The saturation field of the spin-½ Heisenberg two-leg ladder with ring exchange

Each cell n ∈ ℤ has spins aₙ and bₙ of length ½ (ħ = 1), and

H = H₀ − h Sᶻ_total, with H₀ = Σₙ [aₙ·aₙ₊₁ + bₙ·bₙ₊₁ + 0.75 aₙ·bₙ − 0.2 R(aₙ, bₙ, bₙ₊₁, aₙ₊₁)],

where R is the cyclic permutation of four spins plus its inverse. Bracket h_sat, the least h at which the polarized state is a ground state.

Bounds and percentage ranges are rounded outwards (lower ends down, upper ends up). Excesses come from the printed numbers.

The polarized state has ⟨H₀⟩ = 2 × 1/4 + 0.75 × 1/4 − 0.2 × 2 = 0.2875 per cell. A magnon (one spin lowered by a step) of momentum k costs an eigenvalue of h + T, where the Hermitian matrix T has

T_aa = −0.575 + 0.6 cos k, T_bb = −0.575 + 0.6 cos k, T_ab = −0.025.

With u = cos k, det(h + T) = (h + 0.6u − 0.6)(h + 0.6u − 0.55). This is h(h + 0.05) at k = 0 and (h − 1.2)(h − 1.15) at k = π. Over all k, the largest root in h occurs at k = π. Below it a magnon lowers the energy, so h_sat ≥ h₁ = 1.2, where det(h + T) = 0.36(u + 1)(u + 13/12).

N magnons that change H₀ by E prove h_sat ≥ −E/N. On Bloch sums of the magnon pairs a₁b₁, a₁b₂, b₁a₂ and b₁a₃ with momentum 0, H₀ changes by [[−1.2, 1, 1, 0], [1, −1.55, −0.4, 0], [1, −0.4, −1.55, 0.6], [0, 0, 0.6, −1.15]], with lowest level at most −3.0997, so h_sat ≥ 1.5498, above h₁. Each row below limits the span from the first magnon to the last, in sites ordered a₁, b₁, a₂, …, which cramps the larger N.

N | greatest span | states | momentum | mean span | h_sat ≥ | above h₁?
2 | 48 | 96 | 0 | 1.8 | 1.6510 | yes
3 | 24 | 552 | π | 5.6 | 1.5326 | yes
4 | 16 | 1120 | 0 | 9.6 | 1.6321 | yes
5 | 12 | 990 | π | 9.2 | 1.5512 | yes
6 | 12 | 1584 | 0 | 10.3 | 1.5124 | yes

The two magnons favour a₁b₁ (32%), a₁b₂ (28%) and b₁a₂ (28%), with the rest spread over other configurations.

From above, H is the sum of the translates of

K = a₁·a₂ + b₁·b₂ + (3/8) (a₁·b₁ + a₂·b₂) − (1/5) R(a₁, b₁, b₂, a₂) − h[(1/2) (aᶻ₁ + aᶻ₂ + bᶻ₁ + bᶻ₂)],

whose polarized state lies below all its states with 1, 2, 3 and 4 magnons beyond h ≈ 1.200, 2.190, 0.400 and 0.000, so h_sat ≤ 2.190. Longer runs of sites, and added terms that cancel between translates, give these upper bounds:

best cluster tried of each length | equal shares | best terms added | excess over 1.6510 | time
a₁…b₂ | 2.190 | 2.190 | 33% | 0.03 s
a₁…a₃ | 2.311 | 1.930 | 17% | 0.04 s
a₁…b₃ | 2.063 | 1.796 | 8.8% | 0.05 s
a₁…a₄ | 2.074 | 1.717 | 4.0% | 0.1 s
a₁…b₄ | 1.971 | 1.697 | 2.8% | 0.2 s
a₁…a₅ | 1.966 | 1.667 | 0.97% | 2 s

So 1.6510 ≤ h_sat ≤ 1.667, which exceeds h₁ by 37.5 to 39.0%. The lower bound comes from the row with N = 2 and greatest span 48, and the upper from the row a₁…a₅, by separate certificates that are not printed.

With coupling g on R(aₙ, bₙ, bₙ₊₁, aₙ₊₁), and 2, 3 and 4 magnons kept within spans of only 32, 16 and 10 sites, which can understate or hide their binding:

g | h₁ | reached at | from 2 to 4 magnons | best upper bound on a₁…b₄
−0.1 | 1.95 | k = π | 1.9841 (N = 2) | 2.0358
−0.3 | 0.8 | k = π | 1.4121 (N = 2) | 1.5244
−0.4 | 0.4 | k = π | 1.1993 (N = 2) | 1.4574